20 bosons in a tilted double well with attraction: bounds from sums of squares

20 bosons share two modes, with hopping 25, energy offset 2 and on-site interaction U = −1. S_z is half the population difference, and a constant is dropped. On the 21 states of S = 10, with [S_x, S_y] = iS_z,
H = −S_z² − 50 S_x + 2 S_z.
Bound the lowest eigenvalue E.

Bounds are rounded outwards (lower ones down, upper ones up). Gaps and percentages come from the printed numbers, unless stated otherwise.

A coherent state along the unit vector n has ⟨S_x²⟩ = 95 n_x² + 5, so ⟨H⟩ = −95 n_z² − 500 n_x + 20 n_z − 5. At n = (√0.995904, 0, −0.064), E ≤ −505.644. At the unrounded minimum the curvatures of ⟨H⟩/S are 31.18 and 50.10, so harmonic fluctuations would lower its −505.6441 by (√50.10 − √31.18)²/4, to −506.2023 (uncertified). With m the projection on the unrounded best n, the states m = 9 and 8 lie 40.6 and 82.3 above m = 10, and |⟨10|H|8⟩| ≈ 6.86. Mixing m ≥ 8 gives E ≤ −506.2127, m ≥ 6 gives E ≤ −506.2221 and m ≥ 2 gives E ≤ −506.2222.

Berezin–Lieb. H is an integral over coherent-state projectors, which resolve the identity, of a function found by S_x → 11 n_x and S_x² → 11·11.5 n_x² − 5.5. So E is at least that function's minimum on the sphere. The function is −126.5 n_z² − 550 n_x + 22 n_z + 5.5. Adding 275.77 (n² − 1) and completing squares, E ≥ 5.5 − 275.77 − 275²/275.77 − 11²/149.27 ≥ −545.313.

Real squares. Adding 2.4 times the Casimir S_x² + S_y² + S_z² = 110 gives H + 264 = 2.4 S_x² + 2.4 S_y² + 1.4 S_z² − 50 S_x + 2 S_z. Completing each square, E ≥ −264 − 25²/2.4 − 1²/1.4 ≥ −525.131. Equality would need the sharp values S_x ≈ 10.4, S_y = 0 and S_z ≈ −0.714, against ΔS_y ΔS_z ≥ |⟨S_x⟩|/2 ≈ 5.2.

Complex squares are positive too, and bring in the commutators:
A = 2.416 S_x − 0.202 iS_y − 24.0785, A†A = 5.837056 S_x² + 0.040804 S_y² − 116.347312 S_x + 0.488032 S_z + 579.77416225,
B = 1.416 S_z − 1.843 iS_y + 0.899, B†B = 3.396649 S_y² + 2.005056 S_z² − 2.609688 S_x + 2.545968 S_z + 0.808201.
With 2.416 times the Casimir,
H + 265.76 = 2.416 S_x² + 2.416 S_y² + 1.416 S_z² − 50 S_x + 2 S_z = A†A/2.416 + B†B/1.416 + r S_y² − 24.0785²/2.416 − 0.899²/1.416,
where r = 2.416 − 0.202²/2.416 − 1.843²/1.416 ≈ 0.00035 > 0. So E ≥ −265.76 − 24.0785²/2.416 − 0.899²/1.416 ≥ −506.304.

Diagonalization gives E ≤ −506.222271, which is about 0.578 below the best coherent state's −505.6441. Gaps are shares of that 0.578. The ground state's unrounded moments give ⟨A†A/2.416⟩ ≈ 0.069, ⟨B†B/1.416⟩ ≈ 0.010 and ⟨r S_y²⟩ ≈ 0.0014. The harmonic estimate is too high by 3.5%. The best sums of squares of polynomials of degree d in the spin give these bounds, beside the (uncertified) moments of their dual solutions. Each row has its own certificate, which isn't printed, so d = 1 can beat the rounded squares above.
d | operators | E ≥ | gap | ⟨S_x²⟩ | ⟨S_y²⟩ | ⟨S_z²⟩ | ⟨S_x⟩ | ⟨S_z⟩ | time
1 | 4 | −506.302152 | 14% | 99.29 | 3.83 | 6.89 | 9.96 | −0.64 | 20 ms
2 | 9 | −506.222272 | 0.00017% | 99.36 | 3.96 | 6.68 | 9.97 | −0.64 | 40 ms
exact | – | −506.222272 | – | 99.36 | 3.96 | 6.68 | 9.97 | −0.64 | –

For other spins, with the linear terms multiplied by S/10, the energy, that scale and each method's gap are below. The row S = 10 uses the figures above, and the others unrounded ones.
S | E ≤ | scale | Berezin–Lieb | real squares | d = 1 | d = 2
5/2 | −32.649 | 0.113 | 8393% | 3893% | 67% | ≤0.01%
5 | −127.922 | 0.266 | 7255% | 3455% | 29% | ≤0.01%
10 | −506.222 | 0.578 | 6763% | 3271% | 14% | 0.00017%
20 | −2013.822 | 1.20 | 6529% | 3184% | 6.7% | ≤0.01%
40 | −8033.016 | 2.46 | 6417% | 3143% | 3.3% | ≤0.01%